Density-matrix conditions for a sawtooth ring of 4 triangles in the Hubbard model

The eight sites have one orbital each, and the 12 bonds are 1–2–3–4, 1–4, 1–5, 1–6, 2–5, 2–7, 3–7, 3–8, 4–6 and 4–8. The Hamiltonian is H = −t Σ hᵢⱼ + U Σ nᵢ↑nᵢ↓, where hᵢⱼ = Σσ (c†ᵢσ cⱼσ + h.c.) hops along a bond. Here t = 1 and U = 3, so energies are in units of t.

We bound E₀, the lowest energy of this finite lattice model with four electrons and any spin, by minimizing ⟨H⟩ under conditions that every two-electron density matrix obeys. The dual solutions are verified in interval arithmetic.

Bounds are rounded outwards (lower ones down, upper ones up). Gaps, gains and their percentages come from the printed numbers, and those marked ≤ are rounded up.

The one-electron levels are −3.236, −1.414 (twice), 0, 1.236, 1.414 (twice) and 2, so four free electrons leave an open shell, with two in the two orbitals at −1.414. The best determinant found, with Sᶻ = 1, gives E₀ ≤ −8.1261 and a Lanczos vector of spin 1 over 784 determinants gives E₀ ≤ −8.3791, a correlation energy of 0.2530.

Averaged over spin rotations and the eight permutations of the sites that preserve H, the one- and two-electron density matrices have 174 distinct entries, which fix ⟨H⟩ and are tied by ⟨Σnᵢ⟩ = 4 and ⟨c†c(Σnᵢ − 4)⟩ = 0. Condition D asks for ⟨A†A⟩ ≥ 0 for every combination A of products cc, which gives blocks of 36 singlet and 28 triplet pairs. Alone, it lets all 6 electron pairs take the ground state of two electrons with the one-body terms divided by 3. That energy is at least −1.9658 for a singlet and −1.5501 for a triplet, so E₀ ≥ 6×(−1.9658) = −11.7948. This puts 3.74 electrons in one orbital.

Q does the same for c†c†, and G for c†c less a constant, with 64 charge and 64 spin operators. T1 and T2 ask for ⟨A†A + AA†⟩ ≥ 0 with A made of ccc or of c†cc, in which three-electron terms cancel; T2 has 512 spin-½ and 224 spin-3/2 operators. Symmetry splits the blocks further.

conditions | largest block | seconds | E₀ ≥ | gap/correlation energy
DQ | 13 | 0.08 | −8.732 | 139%
DG | 18 | 0.1 | −8.481 | 40%
DQG | 18 | 0.2 | −8.4584 | 31%
DQG + T1 | 43 | 0.5 | −8.4518 | 29%
DQG + T2 terms within a bond | 21 | 0.3 | −8.4584 | 31%
DQG + T2 terms on any two sites | 48 | 0.3 | −8.4551 | 30%
DQG + T1 + T2 | 132 | 3.5 | −8.3964 | 6.8%

The optima found violate the missing conditions by these lowest eigenvalues, for A with a unit vector of coefficients over distinct products of spin orbitals.

optimum | Q (singlet, triplet) | G (charge, spin) | T1 (spin ½, 3/2) | T2 (spin ½, 3/2)
D | −0.92, −0.92 | −0.35, −3.7 | −0.98, −0.98 | −3.7, −3.7
DQ | imposed | −0.066, −0.050 | −0.044, −0.010 | −0.097, −0.078
DG | −0.058, ≥ 0 | imposed | −0.062, ≥ 0 | −0.095, −0.0053
DQG | imposed | imposed | −0.0066, ≥ 0 | −0.022, −0.0072
DQG + T1 | imposed | imposed | imposed | −0.013, −0.0064

A most violated T2 operator at the DQG optimum has 0.5%, 40.7% and 58.8% of its weight on one, two and three sites. Of the 0.0620 that T1 and T2 gain together, T1 alone brings 11% and T2 within bonds 0%. Taking one block out of DQG lowers its unrounded bound by 0.452 for D's singlets, 0.138 for G's spin block, 0.026 for G's charge block, 0.022 for Q's singlets and 0.009 for D's triplets, and by under 0.001 for Q's triplets. Some of the uncertified optimal moments compare with the symmetry-averaged trial state's as follows.

moment | DQ | DQG | all five | trial state
⟨n₁⟩ | 0.576 | 0.573 | 0.573 | 0.573
⟨n₅⟩ | 0.424 | 0.427 | 0.427 | 0.427
⟨n₁↑n₁↓⟩ | 0.020 | 0.039 | 0.043 | 0.044
⟨n₅↑n₅↓⟩ | 0.003 | 0.009 | 0.012 | 0.013
⟨h₁₂⟩ | 0.680 | 0.675 | 0.680 | 0.679
⟨h₁₅⟩ | 0.786 | 0.791 | 0.792 | 0.793
⟨S₁·S₂⟩ | −0.062 | −0.051 | −0.047 | −0.044
⟨S₁·S₅⟩ | −0.067 | −0.052 | −0.054 | −0.052
natural occupation 1 | 1.979 | 1.962 | 1.966 | 1.959
natural occupation 2 | 0.965 | 0.984 | 0.986 | 0.994
natural occupation 3 | 0.965 | 0.984 | 0.986 | 0.994
natural occupation 4 | 0.021 | 0.019 | 0.015 | 0.014

As the electron number N varies, the first three rungs give these lower bounds.

N | best determinant | trial spin | E₀ ≤ | DQ | DG | DQG | last gap/correlation energy
2 | −6.03123 | 0 | −6.15636 | −6.15637 | −6.15637 | −6.15637 | ≤0.01%
3 | −7.095 | 1/2 | −7.286 | −7.483 | −7.344 | −7.341 | 29%
4 | −8.1261 | 1 | −8.3791 | −8.732 | −8.481 | −8.4584 | 31%
5 | −8.465 | 1/2 | −8.980 | −9.723 | −9.252 | −9.164 | 36%
6 | −8.708 | 0 | −9.480 | −10.503 | −9.649 | −9.615 | 17%